Three-index conditions on a few orbitals: cyclooctatetraene (C₈H₈), (8e, 8o)

The model geometry is D2d, with these bond lengths in Å: C1–C2, C3–C4, C5–C6, C7–C8 1.33; C1–C8, C2–C3, C4–C5, C6–C7 1.47; C1–H1, C2–H2, C3–H3, C4–H4, C5–H5, C6–H6, C7–H7, C8–H8 1.08. Angles: C8–C1–C2 126°, H1–C1–C2 120°. Dihedrals: H1–C1–C2–C3 −176°, C8–C1–C2–C3 0°, C7–C8–C1–C2 about 58°, H8–C8–C1–C2 about −126°. H is the Coulomb Hamiltonian of 8 electrons in the 8 natural orbitals of a ¹A₁ CASSCF/6-31G solution, with 24 inner orbitals (7 a₁, 5 a₂, 6 b₁, 6 b₂) kept full. This finite model is defined by its integrals in double precision, and its lower bounds say nothing about the continuum.

Orbitals (C2v labels; main atomic weights):
1 (a₁): π(C–C); C 2p 98%
2 (b₁): π(C3–C4, C7–C8); C3/C4/C7/C8 2p 96%
3 (b₂): π(C1–C2, C5–C6); C1/C2/C5/C6 2p 96%
4 (a₁): mixed; C 2p 97%
5 (a₂): mixed; C 2p 99%
6 (b₁): π*(C1–C2, C5–C6); C1/C2/C5/C6 2p 95%
7 (b₂): π*(C3–C4, C7–C8); C3/C4/C7/C8 2p 95%
8 (a₂): π*(C–C); C 2p 98%

The determinant Φ with occupations |22220000⟩ lies at −307.4075 hartree. E is H's lowest singlet eigenvalue, in millihartree (mEh) from there, and −E will be called the correlation energy. On which orbitals must T1 and T2′ be imposed to mend the DQG lower bound?

Energy bounds are rounded outwards (lower ones down, upper ones up). The gaps and percentages that follow come from the printed numbers.

⟨H⟩ is linear in the one- and two-electron density matrices (the moments), so its minimum under conditions that every state obeys is a lower bound, here certified in interval arithmetic. The minimizing moments are called the optimum. With annihilators a, occupations n = a†a and their total N, ⟨B†B⟩ ≥ 0 for any linear combination B of monomials aa (D), a†a† (Q) or a†a (G). For aaa (T1) or a†aa (T2), the three-electron terms cancel in ⟨B†B + BB†⟩ ≥ 0. T2′ is ⟨B†B + CC†⟩ ≥ 0, where C is of type a†aa and B adds single annihilators to it. The moments are spin-invariant, and obey the sum rules ⟨X(N − 8)⟩ = ⟨XS_z⟩ = 0 for X = 1 or a†a.

Full CI (468 ¹A₁ functions) gives a state Ψ with the leading weights |22220000⟩ 0.833, |22111100⟩ 0.016, |21211010⟩ 0.016, |12211001⟩ 0.0094, |12121100⟩ 0.0091, |11221010⟩ 0.0091 and occupations 1.931, 1.909, 1.909, 1.894, 0.120, 0.085, 0.085, 0.067. Ψ proves E ≤ −121.2275 and is numerically exact, so a lower bound's gap to that is its own slack. DQG gives E ≥ −126.15 in 0.1 s, a gap of 4.9225 mEh, or 4.1% of the correlation energy.

Restricted to k orbitals, T1 and T2′ are matrices with one row for each operator, or k(2k² − k + 1) spin-adapted rows. The DQG optimum, with (uncertified) occupations 1.931, 1.905, 1.905, 1.883, 0.128, 0.089, 0.089, 0.070, violates them by over 10⁻⁵ on 2 of the 28 pairs, 18 of the 56 triples and 55 of the 70 quadruples of orbitals. An eigenvalue is the least value of a condition's mean square over B with coefficients of norm 1. Each line below adds the conditions on one of the most violated sets to DQG, or on all sets of a size at once, as separate matrices.
orbitals | rows | lowest eigenvalue | E ≥ | DQG gap closed
{6,8} | 14 | −0.00022 | −126.15 | 0%
{7,8} | 14 | −0.00022 | −126.15 | 0%
{5,6,8} | 48 | −0.0068 | −126.10 | 1.0%
{5,7,8} | 48 | −0.0068 | −126.10 | 1.0%
{1,3,4} | 48 | −0.0053 | −126.12 | 0.6%
{2,3,6,7} | 116 | −0.015 | −125.99 | 3.3%
{1,2,7,8} | 116 | −0.0075 | −126.11 | 0.8%
{1,3,6,8} | 116 | −0.0075 | −126.11 | 0.8%
{2,4,5,7} | 116 | −0.0075 | −126.12 | 0.6%
all pairs | 392 | – | −126.15 | 0%
all triples | 2688 | – | −126.02 | 2.6%
all quadruples | 8120 | – | −125.53 | 13%

Now grow the best of those quadruples, 2 [π(C3–C4, C7–C8)], 3 [π(C1–C2, C5–C6)], 6 [π*(C1–C2, C5–C6)] and 7 [π*(C3–C4, C7–C8)], by adding each time the orbital that exposes the lowest eigenvalue. The DQG optimum violates T2′ on the set. Take B₁ = a†₆↑a₇↑a₃↑, B₂ = a†₃↓a₃↑a₂↓, B₃ = a†₇↓a₇↑a₂↓ and B₄ = a†₇↓a₆↓a₃↑ (braces are anticommutators).
rounded mean of | Ψ | DQG
{B₁†, B₁} = n₃↑(1−n₆↑)n₇↑ + (1−n₃↑)n₆↑(1−n₇↑) = n₆↑ − n₃↑n₆↑ + n₃↑n₇↑ − n₆↑n₇↑ | 0.0594 | 0.0336
{B₂†, B₂} = n₂↓n₃↑(1−n₃↓) + (1−n₂↓)(1−n₃↑)n₃↓ | 0.0219 | 0.0151
{B₃†, B₃} = n₂↓n₇↑(1−n₇↓) + (1−n₂↓)(1−n₇↑)n₇↓ | 0.0205 | 0.0137
{B₄†, B₄} = n₃↑n₆↓(1−n₇↓) + (1−n₃↑)(1−n₆↓)n₇↓ | 0.0199 | 0.0104
{B₁†, B₂} = −[n₃↑ + (1−n₃↑)]a†₃↓a†₇↑a₆↑a₂↓ = −a†₃↓a†₇↑a₆↑a₂↓ | 0.0059 | 0.0136
{B₁†, B₃} = −[n₇↑ + (1−n₇↑)]a†₃↑a†₇↓a₆↑a₂↓ = −a†₃↑a†₇↓a₆↑a₂↓ | −0.0066 | −0.0132
{B₁†, B₄} = [n₃↑ + (1−n₃↑)]a†₇↑a†₇↓a₆↓a₆↑ = a†₇↑a†₇↓a₆↓a₆↑ | 0.0015 | 0.0118
{B₂†, B₃} = [n₂↓ + (1−n₂↓)]a†₃↑a†₇↓a₇↑a₃↓ = a†₃↑a†₇↓a₇↑a₃↓ | −0.0005 | 0.0004
{B₂†, B₄} = −[n₃↑ + (1−n₃↑)]a†₂↓a†₇↓a₆↓a₃↓ = −a†₂↓a†₇↓a₆↓a₃↓ | 0.0001 | 0.0005
{B₃†, B₄} = [(1−n₇↓) + n₇↓]a†₂↓a†₇↑a₆↓a₃↑ = a†₂↓a†₇↑a₆↓a₃↑ | −0.0001 | 0.0024
For B = B₁ − B₂ + B₃ − B₄, the last column gives ⟨B†B + BB†⟩ = 0.0336 + 0.0151 + 0.0137 + 0.0104 − 2×0.0136 − 2×0.0132 − 2×0.0118 − 2×0.0004 + 2×0.0005 − 2×0.0024 = −0.0090, against 0.0951 in Ψ. With 116 rows on {2,3,6,7} (0.2 s), E ≥ −125.99: 3.3% of the DQG gap is closed.

Adding orbital 1, 4, 5 or 8 would expose an eigenvalue of −0.0030, −0.0030, −0.0039 or −0.0038, so 5 [mixed] is next. The previous optimum violates T1 on the enlarged set. Take B₁ = a₃↓a₃↑a₂↑, B₂ = a₇↓a₇↑a₂↑ and B₃ = a₅↓a₅↑a₂↑.
rounded mean of | Ψ | optimum
{B₁†, B₁} = n₂↑n₃↑n₃↓ + (1−n₂↑)(1−n₃↑)(1−n₃↓) = 1 − n₂↑ − n₃↑ − n₃↓ + n₂↑n₃↑ + n₂↑n₃↓ + n₃↑n₃↓ | 0.8913 | 0.9118
{B₂†, B₂} = n₂↑n₇↑n₇↓ + (1−n₂↑)(1−n₇↑)(1−n₇↓) | 0.0225 | 0.0191
{B₃†, B₃} = n₂↑n₅↑n₅↓ + (1−n₂↑)(1−n₅↑)(1−n₅↓) | 0.0324 | 0.0147
{B₁†, B₂} = [n₂↑ + (1−n₂↑)]a†₃↑a†₃↓a₇↓a₇↑ = a†₃↑a†₃↓a₇↓a₇↑ | −0.0031 | −0.0491
{B₁†, B₃} = [n₂↑ + (1−n₂↑)]a†₃↑a†₃↓a₅↓a₅↑ = a†₃↑a†₃↓a₅↓a₅↑ | −0.0725 | −0.0833
{B₂†, B₃} = [n₂↑ + (1−n₂↑)]a†₇↑a†₇↓a₅↓a₅↑ = a†₇↑a†₇↓a₅↓a₅↑ | 0.0136 | 0.0173
For B = B₁ − 8B₂ + 12B₃, the last column gives ⟨B†B + BB†⟩ = 0.9118 + 64×0.0191 + 144×0.0147 + 16×0.0491 − 24×0.0833 − 192×0.0173 = −0.2842, against 2.6953 in Ψ. With 230 rows on {2,3,5,6,7} (0.2 s), E ≥ −125.97: 3.7% of the DQG gap is closed.

Adding orbital 1, 4 or 8 would expose an eigenvalue of −0.010, −0.017 or −0.0086, so 4 [mixed] is next. The previous optimum violates T1 on the enlarged set. Take B₁ = a₅↑a₄↑a₃↓, B₂ = a₆↑a₃↓a₃↑ and B₃ = a₆↑a₄↓a₄↑.
rounded mean of | Ψ | optimum
{B₁†, B₁} = n₃↓n₄↑n₅↑ + (1−n₃↓)(1−n₄↑)(1−n₅↑) = 1 − n₃↓ − n₄↑ − n₅↑ + n₃↓n₄↑ + n₃↓n₅↑ + n₄↑n₅↑ | 0.0412 | 0.0457
{B₂†, B₂} = n₃↑n₃↓n₆↑ + (1−n₃↑)(1−n₃↓)(1−n₆↑) | 0.0225 | 0.0192
{B₃†, B₃} = n₄↑n₄↓n₆↑ + (1−n₄↑)(1−n₄↓)(1−n₆↑) | 0.0308 | 0.0153
{B₁†, B₂} = −[n₃↓ + (1−n₃↓)]a†₄↑a†₅↑a₆↑a₃↑ = −a†₄↑a†₅↑a₆↑a₃↑ | 0.0143 | 0.0135
{B₁†, B₃} = −[n₄↑ + (1−n₄↑)]a†₃↓a†₅↑a₆↑a₄↓ = −a†₃↓a†₅↑a₆↑a₄↓ | 0.0158 | 0.0198
{B₂†, B₃} = [n₆↑ + (1−n₆↑)]a†₃↑a†₃↓a₄↓a₄↑ = a†₃↑a†₃↓a₄↓a₄↑ | 0.0131 | 0.0168
For B = B₁ + 3B₂ − 4B₃, the last column gives ⟨B†B + BB†⟩ = 0.0457 + 9×0.0192 + 16×0.0153 + 6×0.0135 − 8×0.0198 − 24×0.0168 = −0.0173, against 0.3815 in Ψ.
The previous optimum violates T2′ on the enlarged set. Take B₁ = a†₃↓a₇↑a₆↑, B₂ = a†₇↓a₇↑a₂↑ and B₃ = a†₅↓a₇↑a₄↑.
rounded mean of | Ψ | optimum
{B₁†, B₁} = (1−n₃↓)n₆↑n₇↑ + n₃↓(1−n₆↑)(1−n₇↑) = n₃↓ − n₃↓n₆↑ − n₃↓n₇↑ + n₆↑n₇↑ | 0.8957 | 0.9174
{B₂†, B₂} = n₂↑n₇↑(1−n₇↓) + (1−n₂↑)(1−n₇↑)n₇↓ | 0.0233 | 0.0205
{B₃†, B₃} = n₄↑(1−n₅↓)n₇↑ + (1−n₄↑)n₅↓(1−n₇↑) | 0.0333 | 0.0185
{B₁†, B₂} = −[n₇↑ + (1−n₇↑)]a†₆↑a†₇↓a₃↓a₂↑ = −a†₆↑a†₇↓a₃↓a₂↑ | 0.0134 | 0.0420
{B₁†, B₃} = −[n₇↑ + (1−n₇↑)]a†₅↓a†₆↑a₄↑a₃↓ = −a†₅↓a†₆↑a₄↑a₃↓ | 0.0727 | 0.0858
{B₂†, B₃} = −[n₇↑ + (1−n₇↑)]a†₂↑a†₅↓a₇↓a₄↑ = −a†₂↑a†₅↓a₇↓a₄↑ | 0.0158 | 0.0198
For B = B₁ + 9B₂ − 11B₃, the last column gives ⟨B†B + BB†⟩ = 0.9174 + 81×0.0205 + 121×0.0185 + 18×0.0420 − 22×0.0858 − 198×0.0198 = −0.2356, against 2.3257 in Ψ. With 402 rows on {2,3,4,5,6,7} (0.3 s), E ≥ −125.63: 11% of the DQG gap is closed.

Adding orbital 1 or 8 would expose an eigenvalue of −0.0094 or −0.0091, so 1 [π(C–C)] is next. The previous optimum violates T1 on the enlarged set. Take B₁ = a₇↑a₂↑a₁↑ and B₂ = a₇↑a₄↑a₂↑.
rounded mean of | Ψ | optimum
{B₁†, B₁} = n₁↑n₂↑n₇↑ + (1−n₁↑)(1−n₂↑)(1−n₇↑) = 1 − n₁↑ − n₂↑ − n₇↑ + n₁↑n₂↑ + n₁↑n₇↑ + n₂↑n₇↑ | 0.0134 | 0.0161
{B₂†, B₂} = n₂↑n₄↑n₇↑ + (1−n₂↑)(1−n₄↑)(1−n₇↑) | 0.0083 | 0.0065
{B₁†, B₂} = −[n₂↑n₇↑ − (1−n₂↑)(1−n₇↑)]a†₁↑a₄↑ = (1 − n₂↑ − n₇↑)a†₁↑a₄↑ | −0.0101 | −0.0114
In the last column the cross term's size exceeds the Cauchy–Schwarz limit √(0.0161×0.0065) = 0.0102. For B = B₁ + 2B₂, ⟨B†B + BB†⟩ = 0.0161 + 4×0.0065 − 4×0.0114 = −0.0035, against 0.0062 in Ψ.
The previous optimum violates T2′ on the enlarged set. Take B₁ = a†₁↓a₄↑a₁↑, B₂ = a†₃↓a₃↑a₁↑ and B₃ = a†₂↓a₂↑a₁↑.
rounded mean of | Ψ | optimum
{B₁†, B₁} = n₁↑(1−n₁↓)n₄↑ + (1−n₁↑)n₁↓(1−n₄↑) = n₁↓ − n₁↑n₁↓ + n₁↑n₄↑ − n₁↓n₄↑ | 0.0174 | 0.0148
{B₂†, B₂} = n₁↑n₃↑(1−n₃↓) + (1−n₁↑)(1−n₃↑)n₃↓ | 0.0136 | 0.0131
{B₃†, B₃} = n₁↑n₂↑(1−n₂↓) + (1−n₁↑)(1−n₂↑)n₂↓ | 0.0136 | 0.0131
{B₁†, B₂} = −[n₁↑ + (1−n₁↑)]a†₃↓a†₄↑a₃↑a₁↓ = −a†₃↓a†₄↑a₃↑a₁↓ | −0.0102 | −0.0112
{B₁†, B₃} = −[n₁↑ + (1−n₁↑)]a†₂↓a†₄↑a₂↑a₁↓ = −a†₂↓a†₄↑a₂↑a₁↓ | 0.0102 | 0.0112
{B₂†, B₃} = [n₁↑ + (1−n₁↑)]a†₂↓a†₃↑a₃↓a₂↑ = a†₂↓a†₃↑a₃↓a₂↑ | 0.0001 | 0.0016
For B = B₁ + B₂ − B₃, the last column gives ⟨B†B + BB†⟩ = 0.0148 + 0.0131 + 0.0131 − 2×0.0112 − 2×0.0112 − 2×0.0016 = −0.0070, against 0.0036 in Ψ. With 644 rows on {1,2,3,4,5,6,7} (0.7 s), E ≥ −123.60: 52% of the DQG gap is closed.

Orbital 8 [π*(C–C)] comes last. With 968 rows on {1,2,3,4,5,6,7,8} (2.0 s), E ≥ −121.3702: 97% of the DQG gap is closed, and 0.1427 mEh (0.12% of the correlation energy) is left.

Leaving one orbital out loses part of the full gain, from DQG to T1 and T2′ on all orbitals:
orbital | occupation in Ψ | E ≥ | share of the full gain lost
1 [π(C–C)] | 1.931 | −123.54 | 45%
2 [π(C3–C4, C7–C8)] | 1.909 | −123.67 | 48%
3 [π(C1–C2, C5–C6)] | 1.909 | −123.67 | 48%
4 [mixed] | 1.894 | −123.60 | 47%
5 [mixed] | 0.120 | −123.66 | 48%
6 [π*(C1–C2, C5–C6)] | 0.085 | −123.68 | 48%
7 [π*(C3–C4, C7–C8)] | 0.085 | −123.68 | 48%
8 [π*(C–C)] | 0.067 | −123.60 | 47%

So 7 of the 8 orbitals, with 67% of the rows, bring 53% of what all 8 gain.